Order of two Bloch levels at k = (0, 1/2, 1) in a rhombohedral lattice with space group R3̄c

A particle in the infinite continuum has H = −∇² + V, with

V = −0.5 C₁ + 0.5 C₂
C₁ = cos(x + 4z) + cos(y − 4z) + cos(x − y − 4z)
C₂ = [sin(2x − y) − sin(x − 2y) − sin(x + y)] sin 3z

The coordinates are the phases bᵢ·r of the conventional cell's reciprocal basis, so ∇² = ∂x² + ∂x∂y + ∂y² + 0.1∂z², with energies in units of ħ²b₁²/2m. Reciprocal vectors G = (h, j, l) have integer entries with j + l − h divisible by 3, and |G|² = h² + hj + j² + 0.1l².

At Bloch vector k = (0, 1/2, 1), sector A is odd under (x, y, z) → (−x, −y, −z) and (−x + y, y, z + π). Sector B is even under (−x, −y, −z), and odd under (−x + y, y, z + π). Bound their lowest levels, E_A and E_B, and Δ = E_B − E_A.

Bounds are rounded outwards (lower ones down, upper ones up), and each term in a sum's upper bound is rounded up. Percentages, and bounds on Δ for this V, come from the printed numbers.

Term by term V ≥ −(0.5×3 + 0.5×3) = −3, and subdividing the cell proves V ≥ v = −1.51.

Sector A has symmetrized waves of kinetic energy 0.35, 0.75, 1.65, …, of which eleven are needed.

function | kinetic energy t | mean square
f₁ = sin(y/2 + z) | 0.35 | 1/2
f₂ = cos(x − y/2) sin 3z | 1.65 | 1/4
f₃ = sin(x − 3y/2 − 2z) + sin(x + y/2 + 2z) | 2.15 | 1
f₄ = sin(y/2 − 5z) | 2.75 | 1/2
f₅ = sin(3y/2 − 3z) | 3.15 | 1/2
f₆ = sin(x − 3y/2 + 4z) + sin(x + y/2 − 4z) | 3.35 | 1
f₇ = sin(2x − 3y/2 + 2z) + sin(2x − y/2 − 2z) | 3.65 | 1
f₈ = sin(x − 3y/2 − 5z) − sin(x + y/2 + 5z) | 4.25 | 1
f₉ = sin(2x − 3y/2 − 4z) + sin(2x − y/2 + 4z) | 4.85 | 1
f₁₀ = sin(x − 5y/2 + 2z) + sin(x + 3y/2 − 2z) | 5.15 | 1
f₁₁ = sin(x − 5y/2 − 4z) + sin(x + 3y/2 + 4z) | 6.35 | 1

C₁f₁ = −f₂ − (1/2) f₄ + (1/2) f₅ − (1/2) f₈
C₂f₁ = −(1/4) f₃ + (1/4) f₆ + (1/4) f₇ − (1/4) f₉ − (1/4) f₁₀ + (1/4) f₁₁
Vf₁ = 0.5 f₂ − 0.125 f₃ + 0.25 f₄ − 0.25 f₅ + 0.125 f₆ + 0.125 f₇ + 0.25 f₈ − 0.125 f₉ − 0.125 f₁₀ + 0.125 f₁₁

So f₁ has energy θ = 0.35, and squared couplings (after normalization) w₂ = 0.5²/2 = 0.125, w₃ = 0.125²×2 = 0.03125, w₄ = 0.25² = 0.0625, w₅ = 0.25² = 0.0625, w₆ = 0.125²×2 = 0.03125, w₇ = 0.125²×2 = 0.03125, w₈ = 0.25²×2 = 0.125, w₉ = 0.125²×2 = 0.03125, w₁₀ = 0.125²×2 = 0.03125 and w₁₁ = 0.125²×2 = 0.03125. W = V − v is nonnegative with mean 1.51 in f₁, so Cauchy–Schwarz gives W ≥ |Wf₁⟩⟨Wf₁|/⟨f₁, Wf₁⟩ (Aronszajn). This rank-one term lifts the lowest level of −∇² + v from −1.16 to at least E, for any E between that and the next level, −0.76, at which Σ w/(t + v − E) ≤ 1.51²/(E + 1.16) − 1.51. At E = −0.77 the left side is 0.125/0.91 + 0.03125/1.41 + 0.0625/2.01 + 0.0625/2.41 + 0.03125/2.61 + 0.03125/2.91 + 0.125/3.51 + 0.03125/4.11 + 0.03125/4.41 + 0.03125/5.61 ≤ 0.138 + 0.023 + 0.032 + 0.026 + 0.012 + 0.011 + 0.036 + 0.008 + 0.008 + 0.006 = 0.300 and the right is at least 4.336, so E_A ≥ −0.77. V averages 0 in f₂, so f₁ + u f₂ has energy (0.35 + 0.5 u + 0.825 u²)/(1 + 0.5 u²), and u = −0.36 gives E_A ≤ 0.27.

Sector B starts at t = 0.35, 1.65, 1.85, …, of which eleven are needed.

function | t | mean square
g₁ = cos(y/2 + z) | 0.35 | 1/2
g₂ = cos(x − y/2) cos 3z | 1.65 | 1/4
g₃ = cos(x − 3y/2 − 2z) − cos(x + y/2 + 2z) | 2.15 | 1
g₄ = cos(y/2 − 5z) | 2.75 | 1/2
g₅ = cos(3y/2 − 3z) | 3.15 | 1/2
g₆ = cos(x − 3y/2 + 4z) − cos(x + y/2 − 4z) | 3.35 | 1
g₇ = cos(2x − 3y/2 + 2z) − cos(2x − y/2 − 2z) | 3.65 | 1
g₈ = cos(x − 3y/2 − 5z) + cos(x + y/2 + 5z) | 4.25 | 1
g₉ = cos(2x − 3y/2 − 4z) − cos(2x − y/2 + 4z) | 4.85 | 1
g₁₀ = cos(x − 5y/2 + 2z) − cos(x + 3y/2 − 2z) | 5.15 | 1
g₁₁ = cos(x − 5y/2 − 4z) − cos(x + 3y/2 + 4z) | 6.35 | 1

C₁g₁ = g₂ + (1/2) g₄ + (1/2) g₅ + (1/2) g₈
C₂g₁ = −(1/4) g₃ + (1/4) g₆ − (1/4) g₇ + (1/4) g₉ + (1/4) g₁₀ − (1/4) g₁₁
Vg₁ = −0.5 g₂ − 0.125 g₃ − 0.25 g₄ − 0.25 g₅ + 0.125 g₆ − 0.125 g₇ − 0.25 g₈ + 0.125 g₉ + 0.125 g₁₀ − 0.125 g₁₁

Here θ = 0.35, and w₂ = 0.5²/2 = 0.125, w₃ = 0.125²×2 = 0.03125, w₄ = 0.25² = 0.0625, w₅ = 0.25² = 0.0625, w₆ = 0.125²×2 = 0.03125, w₇ = 0.125²×2 = 0.03125, w₈ = 0.25²×2 = 0.125, w₉ = 0.125²×2 = 0.03125, w₁₀ = 0.125²×2 = 0.03125 and w₁₁ = 0.125²×2 = 0.03125. Now W has mean 1.51, and E = −0.13 lies between −1.16 and 0.14. The sum is 0.125/0.27 + 0.03125/0.77 + 0.0625/1.37 + 0.0625/1.77 + 0.03125/1.97 + 0.03125/2.27 + 0.125/2.87 + 0.03125/3.47 + 0.03125/3.77 + 0.03125/4.97 ≤ 0.463 + 0.041 + 0.046 + 0.036 + 0.016 + 0.014 + 0.044 + 0.010 + 0.009 + 0.007 = 0.686, against 1.51²/1.03 − 1.51 ≥ 0.703, so E_B ≥ −0.13. V averages 0 in g₂, so g₁ + u g₂ has energy (0.35 − 0.5 u + 0.825 u²)/(1 + 0.5 u²), and u = 0.36 gives E_B ≤ 0.27.

So far −0.4 ≤ Δ ≤ 1.04, which leaves the order open. Now let P project on a sector's n functions of least kinetic energy, listed above or not. Ritz's upper bound ignores the rest. Schur's lower bound keeps the couplings to them, but lowers V to −1.51 among them. Aronszajn's lowers W = V + 1.51 ≥ 0 to WP(PWP)⁻¹PW, and also bounds the second level, which Temple's inequality needs.

sector | n | Ritz (upper) | Schur | Aronszajn | Temple | (upper − best lower)/splitting | time
A | 1 | 0.35 | −0.77 | −0.77 | no bound | 1.5×10⁴% | 4 ms
A | 3 | 0.26 | 0.01 | 0.04 | −4.92 | 2849% | 4 ms
A | 8 | 0.194 | 0.091 | 0.100 | −0.688 | 1217% | 4 ms
A | 18 | 0.135 | 0.123 | 0.124 | 0.000 | 142% | 5 ms
A | 40 | 0.12692 | 0.12595 | 0.12598 | 0.10634 | 12% | 9 ms
A | 89 | 0.126091 | 0.126080 | 0.126080 | 0.125699 | 0.14% | 21 ms
A | 198 | 0.12608144 | 0.12608139 | 0.12608139 | 0.12607924 | 0.00065% | 84 ms
B | 1 | 0.35 | −0.22 | −0.13 | no bound | 6216% | 5 ms
B | 3 | 0.26 | 0.02 | 0.05 | −0.79 | 2719% | 4 ms
B | 7 | 0.201 | 0.098 | 0.107 | −0.062 | 1217% | 5 ms
B | 16 | 0.143 | 0.131 | 0.131 | 0.094 | 155% | 6 ms
B | 38 | 0.13447 | 0.13369 | 0.13371 | 0.12830 | 9.8% | 11 ms
B | 84 | 0.1338121 | 0.1338031 | 0.1338032 | 0.1336881 | 0.12% | 21 ms
B | 187 | 0.13380394 | 0.13380389 | 0.13380389 | 0.13380287 | 0.00065% | 76 ms

Hence 0.00772245 ≤ Δ ≤ 0.00772255, and A is lower. Among all the levels at this k (uncertified), E_A is band 1 and E_B is band 2.

First-order perturbation theory gives Δ = 0, missing the splitting. Second order gives 0.35 − 0.125/1.3 − 0.03125/1.8 − 0.0625/2.4 − 0.0625/2.8 − 0.03125/3 − 0.03125/3.3 − 0.125/3.9 − 0.03125/4.5 − 0.03125/4.8 − 0.03125/6 ≈ 0.1175 for A, which is provably too low, by about 111% of |Δ|. For B it gives 0.35 − 0.125/1.3 − 0.03125/1.8 − 0.0625/2.4 − 0.0625/2.8 − 0.03125/3 − 0.03125/3.3 − 0.125/3.9 − 0.03125/4.5 − 0.03125/4.8 − 0.03125/6 ≈ 0.1175, which is provably too low, by about 211% of |Δ|.

By Hellmann–Feynman, ⟨C⟩ is a level's slope in that term's amplitude. Every term has mean 0 in f₁ and g₁. The means in the converged states are uncertified.

term | mean in state A | in state B
C₁ | 0.65 | 0.64
C₂ | −0.20 | −0.17

Removing any one term leaves a proved |Δ| ≤ 0.000001.